Certified bond orders and spin densities of a complete bipartite graph of 2 and 5 sites in the Hubbard model

The seven sites have one orbital each, and the 10 bonds are 2–3, 1–3, 1–4, 1–5, 1–6, 1–7, 2–4, 2–5, 2–6 and 2–7. The Hamiltonian is H = −t Σ hᵢⱼ + U Σ nᵢ↑nᵢ↓, where hᵢⱼ = Σσ (c†ᵢσ cⱼσ + h.c.) hops along a bond. Here t = 1 and U = 2, so energies are in units of t.

Consider the lowest state of this finite lattice model with five electrons and total spin S = Sᶻ = 1/2, or the equal mixture if there are several. We bound its expectation values of six local operators X, such as h₁₃, Sᶻ₃, n₃↑n₃↓ and S₁·S₃. A bond's order is ⟨hᵢⱼ⟩/2.

Bounds are rounded outwards (lower ones down, upper ones up). Ratios and percentages come from the printed numbers.

The one-electron levels are ±3.162 and 0 (five times), so five free electrons leave an open shell, with three in the five orbitals at 0. A Lanczos vector of spin 1/2 over 735 determinants shows that the lowest doublet has ⟨H⟩ ≤ −5.6132, against −5.4932 for the best determinant found, a correlation energy of 0.1200. So that doublet's ⟨X⟩ lies between the least and greatest values over all moments that obey its ceiling on ⟨H⟩, make ⟨A†B⟩ a positive semidefinite matrix, and have ⟨A†Z⟩ = 0 for Z = Σnᵢ − 5 and the total Sᶻ − 1/2 and S⁺. They are also invariant under the 240 permutations of the sites that preserve H. A and B run over 1, cᵢσ, nᵢ, nᵢ↑nᵢ↓, cᵢ↑cᵢ↓ and the spins Sᵢ and the families below, together with adjoints, spin-rotated images and i ↔ j.

level | added | moments | ⟨H⟩ ≥ | room under the ceiling | room/correlation energy | seconds for all X
1 | nᵢ↓cᵢ↑ on the 7 sites | 53 | −5.9496 | 0.3364 | 280% | 0.7
2 | Sᶻᵢcⱼ↑ + S⁻ᵢcⱼ↓ on the 10 bonds; Sᶻᵢcₖ↑ + S⁻ᵢcₖ↓ on the 11 pairs i, k two bonds apart | 120 | −5.6381 | 0.0249 | 21% | 2.5
3 | c†c and cc on all 21 pairs (the D, Q and G conditions); nᵢcⱼ↑ on the 10 bonds; c†ⱼ↓cᵢ↑cᵢ↓ on the 10 bonds | 228 | −5.6142 | 0.0010 | 0.83% | 12
4 | stationarity conditions, ⟨[H, A†B]⟩ = 0, true of any eigenstate, for A and B of the form cᵢ↑ or nᵢ↓cᵢ↑ | 228 | −5.6141 | 0.0009 | 0.75% | 13

Each end of each interval on ⟨X⟩ has its own verified certificate.

X | level 1 | level 2 | level 3 | level 4 | symmetry-averaged trial state
h₁₃ | [0.571, 0.633] | [0.600, 0.625] | [0.6110, 0.6159] | [0.6129, 0.6142] | 0.6136
Sᶻ₁ | [−0.21, 0.29] | [−0.022, 0.037] | [−0.0074, −0.0020] | [−0.0058, −0.0040] | −0.0051
Sᶻ₃ | [−0.013, 0.184] | [0.085, 0.109] | [0.1008, 0.1030] | [0.1016, 0.1023] | 0.1021
n₁↑n₁↓ | [0.003, 0.153] | [0.027, 0.060] | [0.0399, 0.0462] | [0.0429, 0.0436] | 0.0431
n₃↑n₃↓ | [0.002, 0.057] | [0.024, 0.046] | [0.0328, 0.0371] | [0.0344, 0.0355] | 0.0350
S₁·S₃ | [−0.26, 0.01] | [−0.062, −0.034] | [−0.0418, −0.0395] | [−0.0412, −0.0404] | −0.0407

Level 3 proves that the spin density on site 1 is negative.

A worse trial state raises the ceiling. At level 3 the interval for h₁₃ then grows like this:

ceiling raised by | room | interval | width/√room
0 | 0.0010 | [0.6110, 0.6159] | 0.15
0.001 | 0.0020 | [0.6099, 0.6168] | 0.15
0.003 | 0.0040 | [0.6083, 0.6181] | 0.15
0.01 | 0.0110 | [0.6046, 0.6208] | 0.15

From the first row to the third, the width goes as the room to the power 0.50, near the ½ expected if the least energy at fixed ⟨X⟩ is quadratic in ⟨X⟩.